Seven quantum particles joined as a network of 12 bonds: bounds from springs

Seven distinguishable particles of mass 1, except that number 4 has mass 2, move in the two-dimensional continuum at zero total momentum. They are bonded along 12, 14, 16, 23, 25, 26, 27, 34, 35, 46, 56, 57, and H = Σpᵢ²/2mᵢ + Σ_bonds v(r), with ħ = 1. Bound the ground-state energy E for v = ln r and v = r^(3/2).

Bounds are rounded outwards (lower ones down, upper ones up), and the constants in their formulas in the safe direction. Percentages come from the printed numbers.

If the kinetic energy is at least Σap², with each p conjugate to its bond, then E is at least the sum of the lowest levels e(a) of ap² + v. The naive split divides each particle's 1/2m equally among its bonds. Any springs kr²/2 on the bonds give a split that wastes nothing: if their ground state has ⟨r²⟩ = D on a bond, then a = kD²/2 and p = Σₗ⟨rₗ·r⟩pₗ/⟨r²⟩ (optimized Hall–Post). In the tables D, a and e are rounded down in turn, and sums count each bond of a row. For k = 1 the normal modes' z = ω² solve 2z⁶ − 45z⁵ + 404z⁴ − 1843z³ + 4480z² − 5459z + 2568 = 0, and are 1.26, 2.62, 2.75, 4.12, 5.55, 6.20, so Σω = ΣD ≈ 11.3.
bonds | naive a | D | a
12 | 1/6 + 1/10 = 4/15 | 0.963632 | 0.464293
14 | 1/6 + 1/12 = 1/4 | 0.878832 | 0.386172
16 | 1/6 + 1/8 = 7/24 | 0.959331 | 0.460157
23 | 1/10 + 1/6 = 4/15 | 0.948993 | 0.450293
25 | 1/10 + 1/8 = 9/40 | 0.865278 | 0.374353
26 | 1/10 + 1/8 = 9/40 | 0.883940 | 0.390674
27 | 1/10 + 1/4 = 7/20 | 1.044468 | 0.545456
34 | 1/6 + 1/12 = 1/4 | 0.905962 | 0.410383
35 | 1/6 + 1/8 = 7/24 | 0.983763 | 0.483894
46 | 1/12 + 1/8 = 5/24 | 0.831669 | 0.345836
56 | 1/8 + 1/8 = 1/4 | 0.945250 | 0.446748
57 | 1/8 + 1/4 = 3/8 | 1.063121 | 0.565113

For v = ln r, scaling gives e(a) ≥ 0.526508 + (ln a)/2. The best springs obey k ∝ 1/D, solved by iteration (0.07 s) and rounded.
bond | naive e | e at k = 1 | tuned k | D | a | e
12 | −0.1344 | 0.1428 | 0.82 | 1.04750 | 0.44987 | 0.1271
14 | −0.1667 | 0.0507 | 0.93 | 0.92390 | 0.39691 | 0.0644
16 | −0.0896 | 0.1384 | 0.84 | 1.02812 | 0.44395 | 0.1204
23 | −0.1344 | 0.1275 | 0.83 | 1.03685 | 0.44614 | 0.1229
25 | −0.2194 | 0.0352 | 0.91 | 0.94563 | 0.40686 | 0.0768
26 | −0.2194 | 0.0565 | 0.91 | 0.94437 | 0.40578 | 0.0755
27 | 0.0015 | 0.2234 | 0.7 | 1.22429 | 0.52461 | 0.2039
34 | −0.1667 | 0.0811 | 0.89 | 0.96671 | 0.41586 | 0.0878
35 | −0.0896 | 0.1635 | 0.79 | 1.08680 | 0.46654 | 0.1453
46 | −0.2578 | −0.0044 | 1 | 0.85991 | 0.36972 | 0.0290
56 | −0.1667 | 0.1236 | 0.84 | 1.02358 | 0.44004 | 0.1160
57 | 0.0360 | 0.2411 | 0.69 | 1.25124 | 0.54013 | 0.2185
Summing over bonds gives E ≥ −1.6072 (naive), 1.3794 (k = 1) and 1.3876 (tuned k). Parabolas α + 1.35 kr²/2 that touch v lie above it, so envelope theory gives Σα + Σω ≤ −6.7632 + 10.3214 × √1.35, and E ≤ 5.2292. A Gaussian with variances sD has ⟨H⟩ ≤ 2.5804/s + 6 ln s + 0.82877, so E ≤ 1.7659 at s = 0.43. Write it as exp(−ρ²/4s). Any function of this hyperradius ρ sees at most −0.86014∇² + 12 ln ρ − 13.566 in 12 dimensions, the operator that reproduces those terms, so E ≤ 1.6852.
Thus 1.3876 ≤ E ≤ 1.6852. Relative to ⟨T⟩ = 6, the three splits fall short by 55%, 5.1% and 5.0%, and the envelope misses by 59%. Tuning the springs closes 3% of the gap left at k = 1.

For v = r^(3/2), scaling gives e(a) ≥ 1.88446 a^(3/7). The best springs obey k ∝ 1/D^(1/4), solved by iteration (0.07 s) and rounded.
bond | naive e | e at k = 1 | tuned k | D | a | e
12 | 1.069 | 1.356386 | 0.96 | 0.979913 | 0.460910 | 1.352142
14 | 1.040 | 1.253409 | 0.99 | 0.886920 | 0.389380 | 1.257861
16 | 1.111 | 1.351195 | 0.96 | 0.973852 | 0.455226 | 1.344970
23 | 1.069 | 1.338704 | 0.97 | 0.963365 | 0.450114 | 1.338476
25 | 0.994 | 1.236822 | 0.99 | 0.878045 | 0.381626 | 1.247064
26 | 0.994 | 1.259651 | 0.98 | 0.895435 | 0.392883 | 1.262698
27 | 1.201 | 1.453348 | 0.94 | 1.073173 | 0.541299 | 1.448590
34 | 1.040 | 1.286503 | 0.98 | 0.916137 | 0.411260 | 1.287680
35 | 1.111 | 1.380638 | 0.96 | 1.000552 | 0.480530 | 1.376516
46 | 0.962 | 1.195528 | 1 | 0.837132 | 0.350394 | 1.202255
56 | 1.040 | 1.334177 | 0.97 | 0.958715 | 0.445780 | 1.332938
57 | 1.237 | 1.475567 | 0.94 | 1.092568 | 0.561041 | 1.471001
Summing over bonds gives E ≥ 12.868 (naive), 15.921928 (k = 1) and 15.922191 (tuned k). Parabolas α + 1.67 kr²/2 that touch v lie above it, so envelope theory gives Σα + Σω ≤ 2.388 + 11.097 × √1.67, and E ≤ 16.729. A Gaussian with variances sD has ⟨H⟩ ≤ 2.77404/s + 17.9037 s^(3/4), so E ≤ 15.939 at s = 0.406. Functions of its hyperradius see at most −0.924680∇² + 2.81997 ρ^(3/2) in 12 dimensions, so E ≤ 15.935.
Thus 15.922191 ≤ E ≤ 15.935. Relative to the best upper bound, the three splits fall short by 19%, 0.082% and 0.080%, and the envelope misses by 5.0%. Tuning the springs closes 2% of the gap left at k = 1.